Model of an ion on its first red and second blue sidebands: lowest level of a sector

A doublet (σz = ±1, σ₊ = σ₋† = |↑⟩⟨↓|) couples to an untruncated oscillator a. In units of a's quantum,
H = a†a + σz + 0.6(aσ₊ + a†σ₋) + 0.2(a†²σ₊ + a²σ₋).
Enclose the lowest energy E among the states that H connects to |0,↓⟩ (no quanta).

Bounds are rounded outwards (lower ones down, upper ones up). Gaps, misses and percentage errors come from the printed numbers.

aσ₊ annihilates |0,↓⟩, and a†²σ₊ and a†σ₋ alternately generate |0,↓⟩, |2,↑⟩, |3,↓⟩, |5,↑⟩, |6,↓⟩, …. In this chain d(n) = ⟨n|H|n⟩ and β(n) = ⟨n−1|H|n⟩², counting sites from 0.
|3j,↓⟩: d(2j) = 3j − 1, β(2j) = 0.36(3j).
|3j+2,↑⟩: d(2j+1) = (3j+2) + 1 = 3j + 3, β(2j+1) = 0.04(3j+2)(3j+1).
Thus d = −1, 3, 2, 6, 5, 9, 8, 12, … and β = 0, 0.08, 1.08, 0.8, 2.16, 2.24, 3.24, 4.4, ….

For any weight q > 0, a link can lower the energy by at most qψ(n)² + (β/q)ψ(n−1)², by a completed square. So H ≥ diag R, with R(n) = d(n) − q(n) − β(n+1)/q(n+1) and q(0) = 0. The weights q(2j) = 0.2(3j) and q(2j+1) = 3j+2 give
R(2j) = 3j − 1 − 0.2(3j) − 0.04(3j+1) = 2.28j − 1.04,
R(2j+1) = 3j + 3 − (3j+2) − 1.8 = −0.8.
So R = −1.04, −0.8, 1.24, −0.8, 3.52, … and E ≥ R(0) = −1.04.

Now keep sites 0 to 3 exact. For the tail, q(2j) = 0.8(3j) and q(2j+1) = 0.8(3j+2) give
R(2j) = 3j − 1 − 0.8(3j) − 0.05(3j+1) = 0.45j − 1.05,
R(2j+1) = 3j + 3 − 0.8(3j+2) − 0.45 = 0.6j + 0.95.
Beyond site 3, R(n) ≥ R(4) = −0.15 ≥ x = −1.0221, so there the pivots of H − x, eliminated inwards by p(n) = d(n) − x − β(n+1)/p(n+1), are at least q(n). From q(4) = 4.8, rounding down:
p(3): 7.0221 − 2.16/4.8 → 6.5721
p(2): 3.0221 − 0.8/6.5721 → 2.9003
p(1): 4.0221 − 1.08/2.9003 → 3.6497
p(0): 0.0221 − 0.08/3.6497 → 0.0001
All are positive, so E ≥ −1.0221. The state ψ = (200, −15, 6, −1) has Σψ² = 40262 and Σdψ² = −40000 + 675 + 72 + 6 = −39247, and the links subtract 2(3000√0.08 + 90√1.08 + 6√0.8) ≥ 1894.8, so ⟨H⟩ ≤ (−39247 − 1894.8)/40262 ≤ −1.0218.

The coupling lowers the level by S = d(0) − E ≈ 0.0219. Each row is a separate certificate, whose pivots keep more digits than the worked ones.
last site kept | lower (pivots) | upper (chain cut there) | gap/S | time
1 | −1.0224 | −1.0199 | 0.11 | 4 ms
2 | −1.02199 | −1.02183 | 0.0073 | 5 ms
3 | −1.0219207 | −1.0219146 | 2.8e-4 | 3 ms
4 | −1.02191966 | −1.02191934 | 1.5e-5 | 4 ms
5 | −1.0219195464 | −1.0219195370 | 4.3e-7 | 3 ms

The bound −1.04 misses by 83% of S, of which 18% is ⟨R⟩ − R(0) and 82% the dropped squares. Uncertified, ⟨a†a⟩ ≈ 0.0143 and ⟨σz⟩ ≈ −0.988.

Second-order perturbation theory about site 0 gives −1 − 0.08/4 ≈ −1.0200, which is too high by 8.8% of S. Fourth order adds (0.08/4²)(0.08/4 − 1.08/3) ≈ −0.0017, and the sum, −1.0217, is too high by 1.0% of S.

With the couplings scaled by λ, new round weights, and the miss and S taken from each row's upper bound:
λ | bound from the least R | E | its miss/S
0.25 | −1.00250 | [−1.00126, −1.00125] | 100%
0.5 | −1.01000 | [−1.00511, −1.00510] | 96%
1.5 | −1.0900 | [−1.0567, −1.0566] | 59%
2 | −1.1600 | [−1.1316, −1.1315] | 22%
3 | −4.19 | [−2.22, −2.21] | 164%